The best order of 5 unequal inverse-square repellers on a ring

5 classical particles move on a circle of radius 1: 1 of kind A (charge q = 1), 2 of kind B (charge q = 3), 1 of kind C (charge q = 4) and 1 of kind D (charge q = 9). A pair at chord distance r adds qq′/r². Find the order in the ground state, and enclose its energy E₀.

Bounds, including the cost of other orders, are rounded outwards (lower ones down, upper ones up), and the closest rival's energy down and its slack up. Percentages come from the printed bounds.

Clusters first. Each pair is best off diametrically opposite, which gives AB 2 × 0.75, AC 1 × 1, AD 1 × 2.25, BB 1 × 2.25, BC 2 × 3, BD 2 × 6.75, CD 1 × 9. So E₀ ≥ 35.5. The sum of a triple's three such pair energies has the minimum (certified as below) ABB 4.779 (×1), ABC 5.977 (×2), ABD 11.722 (×2), ACD 14.605 (×1), BBC 10.968 (×1), BBD 20.250 (×1), BCD 24.235 (×2). Each pair lies in 3 triples, and dividing the total by 3 gives E₀ ≥ 44.82. The 5 clusters of 4, divided by 3, give 53.97.

In a fixed cyclic order a pair's angle θ stays between 0 and 2π, and with r = 2 sin(θ/2) its energy has a second derivative of at least (1/8)qq′. Under shifts δ with Σqδ = 0, the pairs' Taylor terms ½ × (1/8)qq′(δ − δ′)² add up to (5/4)Σqδ², as Σq = 20. So trial angles with net torques G (per radian) bound their whole order by E ≥ E_trial − Σ (1/5)G²/q. Take ACBBD at 0, 56.6, 128.2, 194.9, 287.1 degrees. For each later particle, a row gives the distance, the pair energy and the torque on that particle, each calculated from the angles.
A₁ | 0.9482, 4.4492, 8.2631 | 1.7991, 0.92684, 0.45 | 1.9831, 0.76282, −0.0998 | 1.1882, 6.3743, −8.6301
C₂ | 1.1699, 8.76743, 12.1563 | 1.869, 3.43517, 1.3083 | 1.8089, 11.00192, −5.1888
B₃ | 1.0995, 7.44473, 11.312 | 1.9662, 6.98413, 1.3007
B₄ | 1.4411, 13.00092, 12.5111
particle | G | slack
A₁ | 0.0168 | 5.6×10⁻⁵
C₂ | −0.0127 | 8.1×10⁻⁶
B₃ | −0.0064 | 2.7×10⁻⁶
B₄ | 0.0094 | 5.9×10⁻⁶
D₅ | −0.0071 | 1.1×10⁻⁶
The rows' pair energies sum to 12.51316 + 23.20452 + 14.42886 + 13.00092. The minimum for ACBBD is therefore in [63.14738, 63.14747].

trial for ACBBD | lower | upper | gap/E₀
equal spacing | 33 | 67 | 54%
equilibrium rounded to 5° | 61.9 | 63.3 | 2.2%
equilibrium rounded to 1° | 63.109 | 63.151 | 0.067%
equilibrium rounded to 0.1° | 63.147389 | 63.147464 | 0.00012%
Measured from the final upper bound, the cluster bounds leave 44%, 29% and 15%.

The closest rival, ABCBD, taken at 0, 51.3, 122.9, 195.4, 287.9, has the torques −0.0115, 0.0619, −0.0457, 0.0206, −0.0253, so it can't go below its energy less its slack, 63.1915 − 0.0005 = 63.191. Certifying all 6 orders (up to rotation and reflection) at their equilibria, in interval arithmetic, took under 0.01 s.
rank | order | spacings, each to the nearest degree | E, at least
1 | ACBBD | 57, 72, 67, 92, 73 | 63.147459
2 | ABCBD | 51, 72, 73, 92, 72 | 63.1915
3 | ABBCD | 51, 66, 72, 99, 72 | 63.403
4 | ABDBC | 50, 91, 92, 72, 54 | 63.545
5 | ABBDC | 49, 66, 92, 99, 54 | 63.770
6 | ABCDB | 49, 71, 99, 91, 49 | 63.868
The first equilibrium's energy is at most 63.147460. So 63.147459 ≤ E₀ ≤ 63.147460, and the ground state is ACBBD. Any inequivalent order costs at least 0.044 more, about 0.070% of E₀.